He₂³⁺ at a bond length of 8, lowest πg state: bounding the mean square distance from the axis from both sides by a moment bootstrap

An electron moves around two fixed nuclei on the z axis: A, of charge 2, at z = −4, and B, of charge 2, at z = 4. Its distances are a from A and b from B. E is the lowest level with angular momentum 1 about the z axis that is odd in z. In atomic units, without the constant Coulomb energy between A and B,
  H = −∇²/2 + V, with V = −2/a − 2/b.
Take it as known from a trial state that E ≤ −0.74202. The trial state's other means are not bounds, however. The task is to bound the mean square distance from the axis in the exact state, without a basis set.

Use the prolate spheroidal coordinates λ = (a + b)/8 and μ = (a − b)/8, and let p = λ² − μ², so that λ ≥ 1, −1 ≤ μ ≤ 1 and V = −λ/p. The lowest state is unique and has no nodes beyond those that its symmetry forces, so it is χ times a function of λ and μ that is even in μ, where χ = (x + iy)z. As ∇²χ = 0, ∇²(χf) = χΔf, where Δf = ∇²f + 2∇χ·∇f/χ. Then
  |∇λ|² = (λ² − 1)/(16p), |∇μ|² = (1 − μ²)/(16p), ∇λ·∇μ = 0, Δλ = 3λ/(8p) − 1/(8λp), Δμ = 1/(8μp) − 3μ/(8p).
The quantity to bound is the mean of O = −16 + 16λ² + 16μ² − 16λ²μ². In the trial state, which comes from a large variational calculation, this mean is about 5.6 (computed).

Let ψ be the lowest state, ⟨X⟩ the mean of X with weight |ψ|², and g = ∇ ln(ψ/χ). For any function f, ⟨f(H − E)⟩ = 0, which after integrating by parts reads
  ⟨f|g|²/2 + f(V − E) − Δf/4⟩ = 0.
For any vector field Y, integrating by parts gives
  ⟨Y·g + div Y/2⟩ = 0,
where div includes the weight |χ|², so that div(h∇v) = ∇h·∇v + hΔv. Here Y and ∇f must stay bounded near the charges, have no jumps, and grow at most like a power, so that no boundary term is left. The bootstrap keeps a few of these identities, forgets that they come from a wave function, and allows any probability distribution of the configuration and of g that satisfies them. The bound is the most extreme mean of any allowed distribution. An identity that this distribution already satisfies can't improve it alone. One that it violates may not either, if other distributions tie with it. To prove a bound, add the identities with multipliers, so that f and Y become sums. Completing the square in g gives
  ⟨f(V − E) − Δf/4 + div Y/2 − |Y|²/(2f)⟩ ≤ 0, provided that f ≥ 0.
As f ≥ 0, this stays true with E raised to −0.74202. Call the function in these brackets U. Then if O + U ≥ C everywhere, ⟨O⟩ ≥ C, and if O − U ≤ C everywhere, ⟨O⟩ ≤ C. “Proved” means that this was verified rigorously for all configurations by Bernstein subdivision. Proved bounds are rounded outwards. Limits are for ε → 0⁺, and a vanishing probability can still add to a mean that is large there. The distributions are rounded, so they meet even the kept identities only to within about 3% of their terms.

Each round scans a list of 26 simple identities for single additions, taking each f with its matching Y. It also looks for groups, by adding all the identities up to some degree and, if they gain, dropping the least useful in turn. It sets aside additions that gain too little, are numerically doubtful, or would bring more than 6 new identities or 14 in all. Of the rest it keeps the one with the largest estimate of ln(old gap/new gap)/(n + 1), even if another has a better bound. Here n is the number of identities added, and the gap is to the trial state's mean of O. Any other additions shown are picked afterwards, and only if their bounds are worse and don't nearly tie. The tests on the distributions also come afterwards, and play no part in the choice.

First the lower bound. Start with (1) and (2):
  (1) f = 1: ⟨|g|²⟩/2 − ⟨λ/p⟩ − E = 0.
  (2) Y = ∇λ: ⟨∇λ·g⟩ + 3⟨λ/p⟩/16 − ⟨1/(λp)⟩/16 = 0.
These alone give nothing beyond the range of O itself (computed).

Round 1. Some of the candidate identities:
  (3) Y = μ∇μ: ⟨μ∇μ·g⟩ + 3⟨1/p⟩/32 − 7⟨μ²/p⟩/32 = 0.
  (4) f = λ²: ⟨λ²|g|²⟩/2 + 3⟨1/p⟩/32 − 7⟨λ²/p⟩/32 − ⟨λ³/p⟩ − E⟨λ²⟩ = 0.
  (5) Y = λ²∇λ: ⟨λ²∇λ·g⟩ + ⟨λ³/p⟩/4 − ⟨λ/p⟩/8 = 0.
  (6) f = μ²: ⟨μ²|g|²⟩/2 − 3⟨1/p⟩/32 + 7⟨μ²/p⟩/32 − ⟨λμ²/p⟩ − E⟨μ²⟩ = 0.
  (7) f = λ: ⟨λ|g|²⟩/2 + ⟨1/(λp)⟩/32 − 3⟨λ/p⟩/32 − ⟨λ²/p⟩ − E⟨λ⟩ = 0.
  (8) Y = λ∇λ: ⟨λ∇λ·g⟩ + 7⟨λ²/p⟩/32 − 3⟨1/p⟩/32 = 0.
  (9) Y = μ²∇λ: ⟨μ²∇λ·g⟩ + 3⟨λμ²/p⟩/16 − ⟨μ²/(λp)⟩/16 = 0.
Adding identities to those kept so far would give (computed):
  (4) and (5): no gain (meaning under about 1% of what is left to gain)
  (3) and (6): ⟨O⟩ ≥ 3.3
  (7) and (8): no gain
  (9): no gain
Keep (3) and (6). Leaving one of them out would give, for example (computed):
  (3) alone: no gain
  (6) alone: no gain
With f = 63.5 + 27μ² and Y = 427∇λ − 270μ∇μ, ⟨O⟩ ≥ 3.2 is proved.
The allowed distribution with the smallest ⟨O⟩ is about this one (computed), which no wave function has:
  probability 0.81 at λ = 1.209, μ = 0.67 (2.2 from B), with g = −5.65∇λ + 2.39∇μ
  probability 0.19 at λ = 6, μ = 1 (on the axis, 20 from B), with g = −4.72∇λ + 2.98∇μ
  probability 0.64ε at λ = 1 + ε, μ = 1 (at B), with g = −4.72∇λ + 2.98∇μ

Round 2. Some of the candidate identities, tested on this distribution with E = −0.74202:
  (10) f = λμ²: ⟨λμ²|g|²⟩/2 − 3⟨λ/p⟩/32 + ⟨μ²/(λp)⟩/32 + ⟨λμ²/p⟩/8 − ⟨λ²μ²/p⟩ − E⟨λμ²⟩ = 0.
    Here the left side is 1.04 − 0.12 + 0.02 + 0.10 − 1.04 + 1.17 ≈ 1.17.
  (11) Y = λμ²∇λ: ⟨λμ²∇λ·g⟩ + 7⟨λ²μ²/p⟩/32 − 3⟨μ²/p⟩/32 = 0.
    Here the left side is −0.407 + 0.228 − 0.064 ≈ −0.243.
  (12) Y = λμ∇μ: ⟨λμ∇μ·g⟩ + 3⟨λ/p⟩/32 − 7⟨λμ²/p⟩/32 = 0.
    Here the left side is 0.053 + 0.124 − 0.172 ≈ 0.005.
  (13) f = λ³: ⟨λ³|g|²⟩/2 + 3⟨λ/p⟩/16 − 3⟨λ³/p⟩/8 − ⟨λ⁴/p⟩ − E⟨λ³⟩ = 0.
    Here the left side is 29.4 + 0.2 − 1.1 − 9.1 + 31.5 ≈ 50.9.
  (14) Y = λ³∇λ: ⟨λ³∇λ·g⟩ + 9⟨λ⁴/p⟩/32 − 5⟨λ²/p⟩/32 = 0.
    Here the left side is −12.3 + 2.5 − 0.3 ≈ −10.1.
Adding identities to those kept so far would give (computed):
  (10) and (11): ⟨O⟩ ≥ 3.95
  (12): ⟨O⟩ ≥ 3.59
  (13) and (14): ⟨O⟩ ≥ 3.63
Keep (10) and (11). Leaving one of them out would give, for example (computed):
  (10) alone: ⟨O⟩ ≥ 3.67
With f = 143.7 + 14μ² + 40λμ² and Y = (848 + 150λμ²)∇λ − 550μ∇μ, ⟨O⟩ ≥ 3.89 is proved.
The allowed distribution with the smallest ⟨O⟩ is about this one (computed), which no wave function has:
  probability 0.847 at λ = 1.256, μ = 0.7 (2.2 from B), with g = −5.37∇λ + 2.2∇μ
  probability 0.13 at λ = 1.58, μ = 1 (on the axis, 2.3 from B), with g = −4.91∇λ + 2.49∇μ
  probability 0.023 at λ = 1, μ = 0.84 (between A and B, 0.64 from B), with g = −5.25∇λ + 2.54∇μ
  probability 0.23ε at λ = 1 + ε, μ = 1 (at B), with g = −5.05∇λ + 2.78∇μ

Round 3. Some of the candidate identities, tested on this distribution with E = −0.74202:
  (9) as above.
    Here the left side is −0.114 + 0.148 − 0.033 ≈ 0.001.
  (15) f = λμ⁴: ⟨λμ⁴|g|²⟩/2 − 5⟨λμ²/p⟩/16 + ⟨μ⁴/(λp)⟩/32 + 15⟨λμ⁴/p⟩/32 − ⟨λ²μ⁴/p⟩ − E⟨λμ⁴⟩ = 0.
    Here the left side is 0.297 − 0.246 + 0.011 + 0.247 − 0.666 + 0.350 ≈ −0.007.
  (16) Y = λμ⁴∇λ: ⟨λμ⁴∇λ·g⟩ + 7⟨λ²μ⁴/p⟩/32 − 3⟨μ⁴/p⟩/32 = 0.
    Here the left side is −0.109 + 0.146 − 0.040 ≈ −0.003.
  (7) as above.
    Here the left side is 0.74 + 0.03 − 0.12 − 1.64 + 0.96 ≈ −0.03.
  (8) as above.
    Here the left side is −0.253 + 0.358 − 0.099 ≈ 0.006.
  (4) as above.
    Here the left side is 0.98 + 0.10 − 0.36 − 2.08 + 1.25 ≈ −0.11.
  (5) as above.
    Here the left side is −0.338 + 0.520 − 0.164 ≈ 0.018.
Adding identities to those kept so far would give (computed):
  (9): no gain
  (15) and (16): ⟨O⟩ ≥ 4.41
  (7) and (8): ⟨O⟩ ≥ 4.29
  (4) and (5): no gain
Keep (15) and (16). Leaving one of them out would give, for example (computed):
  (15) alone: no gain
  (16) alone: ⟨O⟩ ≥ 4.16
With f = 150.9 + 9μ² + 63λμ² − 17λμ⁴ and Y = (863 + 330λμ² − 160λμ⁴)∇λ − 600μ∇μ, ⟨O⟩ ≥ 4.38 is proved.
The allowed distribution with the smallest ⟨O⟩ is about this one (computed), which no wave function has:
  probability 0.525 at λ = 1.395, μ = 0.86 (2.1 from B), with g = −5.16∇λ + 2.46∇μ
  probability 0.4 at λ = 1.234, μ = 0.55 (2.7 from B), with g = −5.53∇λ + 1.88∇μ
  probability 0.046 at λ = 1, μ = 0.9 (between A and B, 0.40 from B), with g = −5.18∇λ + 2.73∇μ
  probability 0.029 at λ = 1, μ = 0.67 (between A and B, 1.3 from B), with g = −5.44∇λ + 2.24∇μ

Round 4. Some of the candidate identities, tested on this distribution with E = −0.74202:
  (7) as above.
    Here the left side is 0.76 + 0.03 − 0.12 − 1.64 + 0.97 ≈ 0.00.
  (4) as above.
    Here the left side is 1.01 + 0.10 − 0.36 − 2.09 + 1.27 ≈ −0.07.
  (5) as above.
    Here the left side is −0.349 + 0.523 − 0.163 ≈ 0.011.
  (9) as above.
    Here the left side is −0.116 + 0.148 − 0.033 ≈ −0.001.
  (8) as above.
    Here the left side is −0.258 + 0.359 − 0.099 ≈ 0.002.
  (12) as above.
    Here the left side is 0.049 + 0.122 − 0.173 ≈ −0.002.
Adding identities to those kept so far would give (computed):
  (9): no gain
  (4), (5), (7) and (8): ⟨O⟩ ≥ 4.76
  (12): no gain
  (7) and (8): ⟨O⟩ ≥ 4.54
Keep (4), (5), (7) and (8). Leaving one of them out would give, for example (computed):
  (4), (5) and (7) alone: ⟨O⟩ ≥ 4.62
  (4), (7) and (8) alone: ⟨O⟩ ≥ 4.61
With f = 182.6 − 106λ + 18.5λ² − 30.7μ² + 72λμ² − 12λμ⁴ and Y = (806 − 400λ + 90λ² + 230λμ² − 100λμ⁴)∇λ − 350μ∇μ, ⟨O⟩ ≥ 4.73 is proved.

Now the upper bound. Start with (1) and (2).
No bound is found with these alone, so the search first adds (13) and (14).
With f = 14.5λ³ − 14 and Y = (3 + 40λ³)∇λ, ⟨O⟩ ≤ 18.2 is proved.

Round 1. Adding identities to those kept so far would give (computed):
  (12): ⟨O⟩ ≤ 7.9
  (7) and (8): ⟨O⟩ ≤ 11.1
  (8): ⟨O⟩ ≤ 17.3
Keep (12). With f = 33.4λ³ − 6 and Y = (20 + 160λ³)∇λ − 130λμ∇μ, ⟨O⟩ ≤ 8 is proved.
The allowed distribution with the largest ⟨O⟩ is about this one (computed), which no wave function has:
  probability 0.761 at λ = 1.178, μ = 0.78 (1.6 from B), with g = −5.79∇λ + 2.46∇μ
  probability 0.16 at λ = 1.83, μ = 0 (in the midplane), with g = −5.04∇λ
  probability 0.079 at λ = 1.34, μ = 1 (on the axis, 1.4 from B), with g = −5.45∇λ + 2.34∇μ

Round 2. Some of the candidate identities, tested on this distribution with E = −0.74202:
  (8) as above.
    Here the left side is −0.262 + 0.370 − 0.105 ≈ 0.003.
  (4) as above.
    Here the left side is 1.08 + 0.11 − 0.37 − 2.13 + 1.29 ≈ −0.02.
  (5) as above.
    Here the left side is −0.357 + 0.532 − 0.171 ≈ 0.004.
  (7) as above.
    Here the left side is 0.81 + 0.03 − 0.13 − 1.69 + 0.96 ≈ −0.02.
  (17) Y = λ²μ²∇λ: ⟨λ²μ²∇λ·g⟩ + ⟨λ³μ²/p⟩/4 − ⟨λμ²/p⟩/8 = 0.
    Here the left side is −0.164 + 0.303 − 0.104 ≈ 0.035.
Adding identities to those kept so far would give (computed):
  (8): ⟨O⟩ ≤ 7.73
  (4) and (5): ⟨O⟩ ≤ 7.39
  (7) and (8): ⟨O⟩ ≤ 7.40
  (17): ⟨O⟩ ≤ 6.96
Keep (17). With f = 28.3 + 26.8λ³ and Y = (169 + 116λ³ + 40λ²μ²)∇λ − 180λμ∇μ, ⟨O⟩ ≤ 7.02 is proved.
The allowed distribution with the largest ⟨O⟩ is about this one (computed), which no wave function has:
  probability 0.57 at λ = 1.265, μ = 0.77 (2.0 from B), with g = −5.35∇λ + 2.12∇μ
  probability 0.18 at λ = 1.63, μ = 0 (in the midplane), with g = −4.65∇λ
  probability 0.13 at λ = 1, μ = 0.78 (between A and B, 0.88 from B), with g = −5.61∇λ + 2.55∇μ
  probability 0.12 at λ = 1.53, μ = 1 (on the axis, 2.1 from B), with g = −5.46∇λ + 2.22∇μ

Round 3. Some of the candidate identities, tested on this distribution with E = −0.74202:
  (7) as above.
    Here the left side is 0.75 + 0.03 − 0.12 − 1.63 + 0.99 ≈ 0.02.
  (8) as above.
    Here the left side is −0.259 + 0.356 − 0.099 ≈ −0.002.
  (3) as above.
    Here the left side is 0.040 + 0.099 − 0.137 ≈ 0.002.
  (16) as above.
    Here the left side is −0.113 + 0.142 − 0.039 ≈ −0.010.
  (9) as above.
    Here the left side is −0.108 + 0.143 − 0.033 ≈ 0.002.
Adding identities to those kept so far would give (computed):
  (7) and (8): ⟨O⟩ ≤ 6.86
  (3): ⟨O⟩ ≤ 6.88
  (16): ⟨O⟩ ≤ 6.60
  (9): no gain
Keep (16). With f = 3.2 + 28λ³ and Y = (45 + 123λ³ + 70λ²μ² − 60λμ⁴)∇λ − 120λμ∇μ, ⟨O⟩ ≤ 6.62 is proved.
The allowed distribution with the largest ⟨O⟩ is left out, because once rounded it would make an addition that gains look useless.

Round 4. Adding identities to those kept so far would give (computed):
  (3): ⟨O⟩ ≤ 6.57
  (7) and (8): ⟨O⟩ ≤ 6.37
  (6), (8) and (9): ⟨O⟩ ≤ 6.09
Keep (6), (8) and (9). Leaving one of them out would give, for example (computed):
  (6) and (8) alone: ⟨O⟩ ≤ 6.37
  (8) and (9) alone: ⟨O⟩ ≤ 6.20
With f = 42.05 + 13μ² + 24.2λ³ and Y = (234 − 50λ + 150μ² + 114λ³ + 60λ²μ² − 60λμ⁴)∇λ − 210λμ∇μ, ⟨O⟩ ≤ 6.12 is proved.

Together, 4.73 ≤ ⟨O⟩ ≤ 6.12.